Effective mass along ∇x from the ground state's density, in a simple cubic lattice with space group Pm3̄n

In the infinite continuum, H = −∇² + (∇²√ρ)/√ρ has ground state √ρ, where

ρ = 1 − 0.2 C₁
C₁ = cos 3x cos 2y − cos 3x cos 2z + cyclic

For small k along ∇x the lowest band is φ|k|². Bound φ = m/m*, which is also a mean-field condensate's superfluid fraction at this density. “+ cyclic” adds the two images, under x → y → z → x, of all the terms before it in its sum.

Bounds are rounded outwards (lower ones down, upper ones up). Percentages come from the printed numbers.

For periodic u, the state √ρ exp(iκ(x + u)) has energy κ²J, where J = ⟨ρ|∇(x + u)|²⟩ is a mean over the cell. The best u is exact to order κ², so φ = min J. Subdividing the cell proves 0.19 ≤ ρ ≤ 1.81, so φ ≥ 0.19. By Cauchy–Schwarz, any conserved current also gives a lower bound. A uniform one gives φ ≥ 1/⟨1/ρ⟩ ≥ 0.92, and straight streamlines (Leggett) the mean of each line's harmonic mean, φ ≥ 0.95. At fixed x, ρ averages to 1, so no u(x) improves on φ ≤ 1.

Any u has a residual r = ∇·ρ∇(x + u), and correcting it would lower J by exactly ⟨r (−∇·ρ∇)⁻¹ r⟩. Replacing ρ there by its extremes puts the minimum between J − R/0.19 and J − R/1.81, where R = ⟨r (−∇²)⁻¹ r⟩. These 22 waves are needed, with −∇²f = tf:

wave | t | mean square
f₁ = sin 3x cos 2y − sin 3x cos 2z | 13 | 1/2
f₂ = sin 2x cos 3y − sin 2x cos 3z | 13 | 1/2
f₃ = sin x cos y + sin x cos z | 2 | 1/2
f₄ = sin 2x cos 2y + sin 2x cos 2z | 8 | 1/2
f₅ = sin 3x cos 2y cos z + sin 3x cos y cos 2z | 14 | 1/4
f₆ = sin 2x cos 3y cos z + sin 2x cos y cos 3z | 14 | 1/4
f₇ = sin x cos 3y cos 2z + sin x cos 2y cos 3z | 14 | 1/4
f₈ = sin 4x | 16 | 1/2
f₉ = sin 3x cos 3y + sin 3x cos 3z | 18 | 1/2
f₁₀ = sin 5x cos y + sin 5x cos z | 26 | 1/2
f₁₁ = sin x cos 5y + sin x cos 5z | 26 | 1/2
f₁₂ = sin 4x cos 3y cos 3z | 34 | 1/8
f₁₃ = sin 3x cos 4y cos 3z + sin 3x cos 3y cos 4z | 34 | 1/4
f₁₄ = sin 6x | 36 | 1/2
f₁₅ = sin 5x cos 3y cos 2z + sin 5x cos 2y cos 3z | 38 | 1/4
f₁₆ = sin 3x cos 5y cos 2z + sin 3x cos 2y cos 5z | 38 | 1/4
f₁₇ = sin 2x cos 5y cos 3z + sin 2x cos 3y cos 5z | 38 | 1/4
f₁₈ = sin 6x cos 2y cos 2z | 44 | 1/8
f₁₉ = sin 2x cos 6y cos 2z + sin 2x cos 2y cos 6z | 44 | 1/4
f₂₀ = sin 5x cos 5y + sin 5x cos 5z | 50 | 1/2
f₂₁ = sin 6x cos 4y + sin 6x cos 4z | 52 | 1/2
f₂₂ = sin 4x cos 6y + sin 4x cos 6z | 52 | 1/2

∇x·∇C₁ = −3 f₁ + 2 f₂. So u = 0 has r = 0.6 f₁ − 0.4 f₂ and R = 0.6²×(1/2)/13 + 0.4²×(1/2)/13 ≈ 0.02000, giving 0.894 ≤ φ ≤ 0.989, which gains nothing from below. Next vary u in f₁ and f₂.

−∇·(C₁∇f₁) = −(1/4) f₃ + (7/2) f₅ + (7/2) f₇ − (9/2) f₉ − (13/4) f₁₀ − (13/4) f₁₁ − (17/2) f₁₃ + 9 f₁₄ + (19/2) f₁₅ + (19/2) f₁₆ − 22 f₁₈ − (25/4) f₂₀ + (13/2) f₂₁
−∇·(C₁∇f₂) = −(1/4) f₃ + 2 f₄ − (7/2) f₆ + (7/2) f₇ − 4 f₈ + (13/4) f₁₀ − (13/4) f₁₁ + 17 f₁₂ − (19/2) f₁₅ − (19/2) f₁₇ + 11 f₁₉ + (25/4) f₂₀ − (13/2) f₂₂

With coefficients c₁ and c₂, J = 1 − 0.6 c₁ + 0.4 c₂ + 6.5 c₁² + 6.5 c₂². Near its minimum, u = 0.046 f₁ − 0.031 f₂ has J ≈ 0.98000 and
r = 0.002 f₁ + 0.003 f₂ − 0.00075 f₃ − 0.0124 f₄ + 0.0322 f₅ + 0.0217 f₆ + 0.0105 f₇ + 0.0248 f₈ − 0.0414 f₉ − 0.05005 f₁₀ − 0.00975 f₁₁ − 0.1054 f₁₂ − 0.0782 f₁₃ + 0.0828 f₁₄ + 0.1463 f₁₅ + 0.0874 f₁₆ + 0.0589 f₁₇ − 0.2024 f₁₈ − 0.0682 f₁₉ − 0.09625 f₂₀ + 0.0598 f₂₁ + 0.0403 f₂₂.
Then R ≈ 0.0008363 (its largest parts being 17% from f₁₅, 14% from f₁₈ and 11% from f₁₄), so 0.9755 ≤ φ ≤ 0.9796. The best u has the symmetry of ∇x·∇ρ, and all such waves up to a cutoff give:

symmetrized waves in u | J ≤ | φ ≥ | φ ≤ | width/(1 − φ) | time
14 with t ≤ 13 | 0.9800 | 0.9756 | 0.9796 | 19% | 1 ms
32 with t ≤ 22 | 0.9799 | 0.9759 | 0.9795 | 17% | 1 ms
72 with t ≤ 40 | 0.9795 | 0.9776 | 0.9793 | 8.1% | 1 ms
160 with t ≤ 68 | 0.97908 | 0.97884 | 0.97906 | 1.0% | 2 ms
357 with t ≤ 117 | 0.979027 | 0.979003 | 0.979024 | 0.10% | 18 ms

So 1.021425 ≤ m*/m ≤ 1.021448. Second order in ρ − 1 gives 1 − 0.02000, which is provably too high, by about 4.7% of 1 − φ.

Changing the modulation gives:

ρ | second order | certified φ
1 − 0.1 C₁ | 0.9950 | [0.9949, 0.9950]